Lehmann's bounds on two ¹A₁ levels of LiH₂³⁺ (equilateral triangle, R = 2.5 bohr)

Two electrons move in the continuum around fixed nuclei: Li, H(1) and H(2) form an equilateral triangle of side R, where R = 2.5. In atomic units Ĥ = h₁ + h₂ + 1/r₁₂, with h = −∇²/2 − 3/r_Li − 1/r_H(1) − 1/r_H(2). Energies omit the nuclear repulsion, 1/2.5 + 2·3/2.5 = 2.8. The point group is C2v, with Li at (0, 0, 0.87), H(1) at (0, 1.25, −1.30) and H(2) at (0, −1.25, −1.30). In the sector ¹A₁ (totally symmetric), the levels are E₀ ≤ E₁ ≤ …, with each multiplet counted once. Enclose the lowest few together.

Energy bounds are rounded outwards (lower ones and ρ down, upper ones up), and certified gaps are rounded up. The height above E₀ and its percentage come from the printed bounds.

The states of h below −0.755 are counted by the eigenvalues above 1 of its Birman–Schwinger kernel. Expanding that in 1950 Sturmians, with a bound on the rest, shows that eigenvalue number 22 is at most 0.98, so there are only 21: 10×a₁ + 5×b₂ + 4×b₁ + 2×a₂. Gaussian orbitals |i⟩ approximate those, and 6×a₁ + 2×b₁ + a₂ + 3×b₂ more allow for correlation. Bounds on their residuals prove h ≥ Σ eᵢ|i⟩⟨i| − 0.755(1 − P), where P projects on all 33. These are the main ones used below, with their radius about the centre of charge, their mean inverse distance from each kind of centre (which shows where they sit) and their e:

orbital | √⟨r²⟩ | ⟨1/r_Li⟩ | ⟨1/r_H(1)⟩ | e
1a₁ | 1.03 | 3.00 | 0.40 | −5.308
2a₁ | 1.63 | 0.64 | 0.73 | −2.364
3a₁ | 2.4 | 0.79 | 0.31 | −1.718
4a₁ | 2.2 | 0.64 | 0.59 | −1.527
5a₁ | 2.8 | 0.42 | 0.43 | −1.195
6a₁ | 3.2 | 0.38 | 0.36 | −1.126
7a₁ | 4.3 | 0.37 | 0.25 | −0.902

Without repulsion a configuration has its bare energy, the sum of its e. A state with an electron outside P is only known to lie above −5.308 − 0.755 = −6.063, a ceiling on every bound from these orbitals. Bazley's projection restores part of the repulsion: by Cauchy–Schwarz, 1/r₁₂ is at least the operator that is (Q r₁₂ Q)⁻¹ on a set Q of configurations and 0 elsewhere, so that replacement lowers every level.

Alone in Q, a configuration is lifted by 1/⟨r₁₂⟩, which is less than its true ⟨1/r₁₂⟩, while the others stay at their bare energies. The lowest few are:

sector | configuration | bare | ⟨r₁₂⟩ | bare + 1/⟨r₁₂⟩ | ⟨1/r₁₂⟩
¹A₁ | (1a₁)² | −5.308 − 5.308 = −10.616 | 0.7297 | −9.25 | 1.88
¹A₁ | 1a₁ 2a₁ | −5.308 − 2.364 = −7.672 | 2.048 | −7.18 | 0.635
¹A₁ | 1a₁ 3a₁ | −5.308 − 1.718 = −7.026 | 1.794 | −6.47 | 0.776
¹A₁ | 1a₁ 4a₁ | −5.308 − 1.527 = −6.835 | 2.426 | −6.42 | 0.627
¹A₁ | 1a₁ 5a₁ | −5.308 − 1.195 = −6.503 | 2.857 | −6.15 | 0.413
¹A₁ | 1a₁ 6a₁ | −5.308 − 1.126 = −6.434 | 3.237 | −6.13 | 0.377
¹A₁ | 1a₁ 7a₁ | −5.308 − 0.902 = −6.210 | 3.742 | −5.94 | 0.377

That projection supplies a ρ ≤ Eₙ. Take the lowest n Ritz functions ψ of K correlated Gaussians, with upper bounds λ and residuals r = (Ĥ − λ)ψ. If their matrix of (Ĥ − x)(Ĥ − ρ) has k negative eigenvalues, then at least k levels lie between x and ρ, so Eₙ₋ₖ > x. That is Lehmann's bound. Even with half its kinetic energy, h is certified to stay above −10.9. So with T the electrons' kinetic energy and any s > 0, Ĥ + c ≥ (T + s)/2 for c = 21.8 + s/2. Dividing the product by Ĥ + c gives a weighted bound, in which (ρ + c)μ takes the place of ‖r‖² when x is near λ, for a certified μ ≥ 2⟨r|(T + s)⁻¹|r⟩. For comparison, "one by one" estimates the gap from applying that to single functions from the top down, each taking as its ρ the better of the result for the level above and Bazley's bound on it.

¹A₁ has 16·17/2 (a₁⊗a₁) + 8·9/2 (b₂⊗b₂) + 6·7/2 (b₁⊗b₁) + 3·4/2 (a₂⊗a₂) = 199 configurations. With Q made from the lowest orbitals:

orbitals | size of Q | E₀ ≥ | E₁ ≥ | E₂ ≥
1 | 1 | −9.246 | −7.672 | −7.026
2 | 3 | −9.234 | −7.174 | −7.026
3 | 4 | −9.233 | −7.173 | −7.026
4 | 5 | −9.231 | −7.172 | −7.026
6 | 10 | −9.210 | −7.170 | −6.835
9 | 21 | −9.195 | −7.150 | −6.451
13 | 34 | −9.193 | −7.147 | −6.450
21 | 83 | −9.183 | −7.143 | −6.437
27 | 126 | −9.158 | −7.136 | −6.433
33 | 199 | −9.031 | −7.122 | −6.395

Take n = 2, ρ = −6.395, s = 5 and c = 24.3. In brackets is each Ritz value's gap to its weighted lower bound, with both rounded outwards:

K | λ₀ | λ₁ | seconds
8 | −8.844 (0.827) | −7.045 (2.215) | 0.4
16 | −8.882 (0.107) | −7.085 (0.591) | 0.7
32 | −8.887 (0.016) | −7.099 (0.097) | 2.0
64 | −8.8882 (0.0019) | −7.1010 (0.0090) | 6.0
128 | −8.88837 (0.00016) | −7.10118 (0.00100) | 20
256 | −8.888386 (0.000024) | −7.10119 (0.00014) | 71

At K = 256, the certified gaps compare with the estimates from the matrix's diagonal alone:

level | ‖r‖²/(ρ − λ) | unweighted gap | μ(ρ + c)/(ρ − λ) | weighted gap | one by one
E₀ | 0.390/2.493386 ≈ 0.16 | 0.16 | 3.26×10⁻⁶·17.905/2.493386 ≈ 2.3×10⁻⁵ | 0.000024 | 3.1×10⁻⁵
E₁ | 0.348/0.70619 ≈ 0.49 | 0.50 | 4.85×10⁻⁶·17.905/0.70619 ≈ 0.00012 | 0.00014 | 0.00012

level | leading configurations (uncertified) | best enclosure | height above E₀
E₀ | (1a₁)² 96% | [−8.888410, −8.888386] | —
E₁ | 1a₁ 2a₁ 92%, 1a₁ 4a₁ 6% | [−7.10133, −7.10119] | [1.787056, 1.787220] (±0.0046%)